Testing ten moments of two boson modes

The a are boson annihilation operators. Does any state have these means?
  (a) ⟨a₁²⟩ = 0, ⟨a₂²⟩ = 0.2, ⟨a₁†a₁⟩ = 0.65, ⟨a₂†a₁⟩ = 0.2, ⟨a₂†³a₁⟩ = 0, ⟨a₁†²a₁²⟩ = 0.2, ⟨a₂†²a₁²⟩ = 0.2, ⟨a₂†²a₂²⟩ = 0.2, ⟨a₁†a₁²a₂⟩ = 0, ⟨a₁†a₂†a₁a₂⟩ = 0.45
  (b) ⟨a₁²⟩ = 0.14, ⟨a₂²⟩ = 0.32, ⟨a₁†a₁⟩ = 1.16, ⟨a₂†a₁⟩ = 0.28, ⟨a₂†³a₁⟩ = 0.2, ⟨a₁†²a₁²⟩ = 0.26, ⟨a₂†²a₁²⟩ = −0.32, ⟨a₂†²a₂²⟩ = 0.74, ⟨a₁†a₁²a₂⟩ = 0.3, ⟨a₁†a₂†a₁a₂⟩ = 0.46
  (c) ⟨a₁²⟩ = 0.32, ⟨a₂²⟩ = −0.08, ⟨a₁†a₁⟩ = 1.28, ⟨a₂†a₁⟩ = 0.82, ⟨a₂†³a₁⟩ = 0, ⟨a₁†²a₁²⟩ = 0.72, ⟨a₂†²a₁²⟩ = 0.62, ⟨a₂†²a₂²⟩ = 0.62, ⟨a₁†a₁²a₂⟩ = 0.2, ⟨a₁†a₂†a₁a₂⟩ = 0.38
  (d) ⟨a₁²⟩ = −0.1, ⟨a₂²⟩ = 0, ⟨a₁†a₁⟩ = 1, ⟨a₂†a₁⟩ = −0.2, ⟨a₂†³a₁⟩ = −0.2, ⟨a₁†²a₁²⟩ = 0.2, ⟨a₂†²a₁²⟩ = −0.2, ⟨a₂†²a₂²⟩ = 0.2, ⟨a₁†a₁²a₂⟩ = 0, ⟨a₁†a₂†a₁a₂⟩ = 0.3

(a) For A = x₁ + x₂·a₁² + x₃·a₂†a₁ + x₄·a₂² with real x, every state has ⟨A†A⟩ = xᵀMx ≥ 0. Here Mᵢⱼ is the real part of ⟨Oᵢ†Oⱼ⟩, for the operators O in A. The given means are real, so the adjoint of each operator has the same mean:
  M₁₁ = 1; M₁₂ = ⟨a₁²⟩; M₁₃ = ⟨a₂†a₁⟩; M₁₄ = ⟨a₂²⟩
  M₂₂ = ⟨a₁†²a₁²⟩; M₂₃ = ⟨a₁†a₁²a₂⟩; M₂₄ = ⟨a₂†²a₁²⟩
  M₃₃ = ⟨a₁†a₁⟩ + ⟨a₁†a₂†a₁a₂⟩; M₃₄ = ⟨a₂†³a₁⟩
  M₄₄ = ⟨a₂†²a₂²⟩
With the given numbers, M = [[1, 0, 0.2, 0.2], [0, 0.2, 0, 0.2], [0.2, 0, 1.1, 0], [0.2, 0.2, 0, 0.2]]. No principal 2 × 2 minor is negative. Completing squares,
  10xᵀMx = 2(x₂ + x₄)² + (1/11)(2x₁ + 11x₃)² + (2/583)(53x₁ + 11x₄)² − (22/53)x₄².

The squared forms are independent, so a negative coefficient makes xᵀMx negative for some x, and no state has these means. For example, A = 1 + 3a₁² − 3a₂² demands 1 + 6⟨a₁²⟩ − 6⟨a₂²⟩ − 18⟨a₂†²a₁²⟩ + 9⟨a₁†²a₁²⟩ + 9⟨a₂†²a₂²⟩ ≥ 0, but 1 − 6·0.2 − 18·0.2 + 9·0.2 + 9·0.2 = −0.2.

(b) With the given numbers, M = [[1, 0.14, 0.28, 0.32], [0.14, 0.26, 0.3, −0.32], [0.28, 0.3, 1.62, 0.2], [0.32, −0.32, 0.2, 0.74]]. Completing squares,
  50xᵀMx = (1/13)(7x₁ + 13x₂ + 15x₃ − 16x₄)² + (1/117)(64x₁ + 74x₃ + 45x₄)² + (1/909)(101x₁ − 311x₃)² − (9041/101)x₃².

No state has these means: A = 1 + a₂†a₁ − 3a₁² − 2a₂² demands 1 + 2⟨a₂†a₁⟩ − 6⟨a₁²⟩ + ⟨a₁†a₁⟩ − 4⟨a₂²⟩ − 4⟨a₂†³a₁⟩ + 12⟨a₂†²a₁²⟩ + ⟨a₁†a₂†a₁a₂⟩ − 6⟨a₁†a₁²a₂⟩ + 9⟨a₁†²a₁²⟩ + 4⟨a₂†²a₂²⟩ ≥ 0, but 1 + 2·0.28 − 6·0.14 + 1.16 − 4·0.32 − 4·0.2 + 12·(−0.32) + 0.46 − 6·0.3 + 9·0.26 + 4·0.74 = −0.08.

(c) With the given numbers, M = [[1, 0.32, 0.82, −0.08], [0.32, 0.72, 0.2, 0.62], [0.82, 0.2, 1.66, 0], [−0.08, 0.62, 0, 0.62]]. Completing squares,
  50xᵀMx = (1/31)(−4x₁ + 31x₂ + 31x₄)² + 5(4x₁ + x₂ + 2x₃)² + (1/63)(x₁ + 63x₃)² − (59629/1953)x₁².

No state has these means: A = 1 − 2a₁² + 2a₂² demands 1 − 4⟨a₁²⟩ + 4⟨a₂²⟩ − 8⟨a₂†²a₁²⟩ + 4⟨a₁†²a₁²⟩ + 4⟨a₂†²a₂²⟩ ≥ 0, but 1 − 4·0.32 + 4·(−0.08) − 8·0.62 + 4·0.72 + 4·0.62 = −0.2.

(d) With the given numbers, M = [[1, −0.1, −0.2, 0], [−0.1, 0.2, 0, −0.2], [−0.2, 0, 1.3, −0.2], [0, −0.2, −0.2, 0.2]]. Completing squares,
  10xᵀMx = 2(−x₂ − x₃ + x₄)² + (1/10)(10x₁ − x₂ − 2x₃)² + (1/265)(−11x₂ + 53x₃)² − (59/106)x₂².

No state has these means: A = a₂†a₁ + 3a₁² + 4a₂² demands ⟨a₁†a₁⟩ + 8⟨a₂†³a₁⟩ + 24⟨a₂†²a₁²⟩ + ⟨a₁†a₂†a₁a₂⟩ + 6⟨a₁†a₁²a₂⟩ + 9⟨a₁†²a₁²⟩ + 16⟨a₂†²a₂²⟩ ≥ 0, but 1 + 8·(−0.2) + 24·(−0.2) + 0.3 + 9·0.2 + 16·0.2 = −0.1.